Free energy of the Ising antiferromagnet in a field on a two-dimensional net with coordination 5 and 7

The infinite net has sites A and B in each cell (x,y). The bonds are A–B, A–B(0,−1), A–B(0,1), A–B(−1,−1), A–B(−1,1), B–B(0,1) and their translates, where a bare letter means cell 0. Each site has a spin + or −, and δᵢⱼ is 1 for equal spins and 0 otherwise, while uᵢ is 1 for + and 0 for −. The Boltzmann weight has a factor (4/5)^δᵢⱼ for each bond and 2^uᵢ for each site. Up to a shift of the energy's zero, that is H = −ΣJσᵢσⱼ − hΣσᵢ with βJ = −0.112 and βh = 0.347. Z sums these weights on a box of N sites with free boundaries. Bound p = lim (ln Z)/N, which is −βf per site.

Bounds are rounded outwards (lower ones down, upper ones up). Gaps and percentages come from the printed numbers.

Give the states +, − independent probabilities (5/8, 3/8) on A; (4/7, 3/7) on B. By Gibbs–Bogoliubov, p is at least any state's entropy plus its mean log weight, here 0.6722 + 1.5497 ln(4/5) + (67/112) ln 2, so p ≥ 0.7410.

Order the sites by y, then x, then letter, and write the weight as a product of one factor W per site, which depends on that site and on a few earlier ones, its shield. Summing over the last site turns its W into a number R(shield), and so on backwards, so each site multiplies Z by between min R and max R. Moving a positive factor from some sites in one W to their translates in another leaves p unchanged, and can make R more even. Each site is numbered 0, and its shield 1, 2, … is the first k of its list, but always includes those before the semicolon, with which it interacts.
A: B(0,−1), B(−1,−1); B(−1,0), A(1,−1), A(0,−1), A(−1,0), B(1,−1), B(−2,0), A(2,−1), A(−2,0), B(2,−1)
B: A, A(1,−1), B(0,−1), A(0,−1); B(−1,0), B(1,−1), A(2,−1), A(−1,0), B(2,−1), B(−2,0), A(3,−1)

With nothing moved, only the sites that interact with site 0 matter.
A: W = (4/5)^(δ₀₁ + δ₀₂) · 2^u₀, so R(++) = 32/25 + 1 = 57/25, R(+−) = R(−+) = 8/5 + 4/5 = 12/5, R(−−) = 2 + 16/25 = 66/25.
B: W = (4/5)^(δ₀₁ + δ₀₂ + δ₀₃ + δ₀₄) · 2^u₀, so R(++++) = 512/625 + 1 = 1137/625, R(+++−) = R(++−+) = R(+−++) = R(−+++) = 128/125 + 4/5 = 228/125, R(+−−−) = R(−+−−) = R(−−+−) = R(−−−+) = 8/5 + 64/125 = 264/125, R(−−−−) = 2 + 256/625 = 1506/625, and otherwise R = 48/25.
Hence 57/25 × 1137/625 ≤ e^(2p) ≤ 66/25 × 1506/625, and 0.711 ≤ p ≤ 0.926.

At k = 2, move factors from 3,4 of B to 0,1 of B; 1 of A to 0 of B; 2 of A to 0 of B; 2 of B to 0 of A; 4 of B to 0 of A and 3 of B to 0 of B.
A: W = (4/5)^(δ₀₁ + δ₀₂) · 2^u₀ · (17/16)^(−u₀ + u₁ + u₂) · (11/12)^u₀, so R(++) = 1.247 + 1.129 = 2.376, R(+−) = R(−+) = 1.467 + 0.850 = 2.317, R(−−) = 1.725 + 0.640 = 2.365.
B: W = (4/5)^(δ₀₁ + δ₀₂ + δ₀₃ + δ₀₄) · 2^u₀ · (21/20)^(δ₀₁ − δ₃₄) · (16/17)^(3u₀ − u₃ − u₄) · (12/11)^u₂, so R(++++) = 2.014, R(+++−) = R(++−+) = 1.966, R(++−−) = 1.829, R(+−++) = 1.824, R(+−+−) = R(+−−+) = 1.871, R(+−−−) = 1.334 + 0.488 = 1.822, R(−+++) = 1.987, R(−++−) = R(−+−+) = 1.237 + 0.779 = 2.016, R(−+−−) = 1.944, R(−−++) = 1.870, R(−−+−) = R(−−−+) = 1.989, R(−−−−) = 1.998.
Hence, rounding outwards, 2.316 × 1.821 ≤ e^(2p) ≤ 2.376 × 2.016, and 0.719 ≤ p ≤ 0.784.

Next, arbitrary moved factors are optimized for each side separately, the lower one by a local search. The upper bound is then the Markov entropy decomposition, which replaces the entropy per site by that of a site given its shield. Gaps are relative to Δ = p − 0.7050, the gain over uniformly random states, which is 0.0524 at the midpoint of the best bounds.
k | shield states | p ≥ | p ≤ | gap/Δ | time
2 | 20 | 0.745 | 0.776 | 59% | 0.2 s
3 | 24 | 0.746 | 0.775 | 55% | 0.2 s
4 | 32 | 0.747 | 0.768 | 40% | 0.2 s
5 | 64 | 0.752 | 0.763 | 21% | 0.2 s
7 | 256 | 0.75683 | 0.75783 | 1.9% | 0.3 s
9 | 1,024 | 0.75729 | 0.75747 | 0.34% | 1 s
11 | 4,096 | 0.757358 | 0.757380 | 0.042% | 21 s

Adding A(0,−1) for A and B(−1,0) for B at k = 5 divides the gap by 1.9, while adding B(−1,0) for A at k = 3 removes 6.5% of it. The Bethe approximation, 0.75832, lies 1.8% of Δ above the best upper bound. At k = 7, the upper bound is 0.926 with nothing moved, 0.7957 with one-site factors, 0.75813 with pairs, 0.75787 with triples and 0.75783 with four-site factors, as with all factors.

The local distribution that attains the k = 11 upper bound has, uncertified, ⟨δᵢⱼ⟩ = 0.471 and ⟨uᵢ⟩ = 0.600, against 0.517 and 0.598 in the product state. With the weight 2^(uᵢ) changed to w^(uᵢ), w = 200/101 gives p ≤ 0.751416 and w = 101/50 gives p ≤ 0.763357. As p is convex in ln w, with slope ⟨uᵢ⟩, chords to p ≥ 0.757358 prove 0.5971 ≤ ⟨uᵢ⟩ ≤ 0.6029, averaged over sites.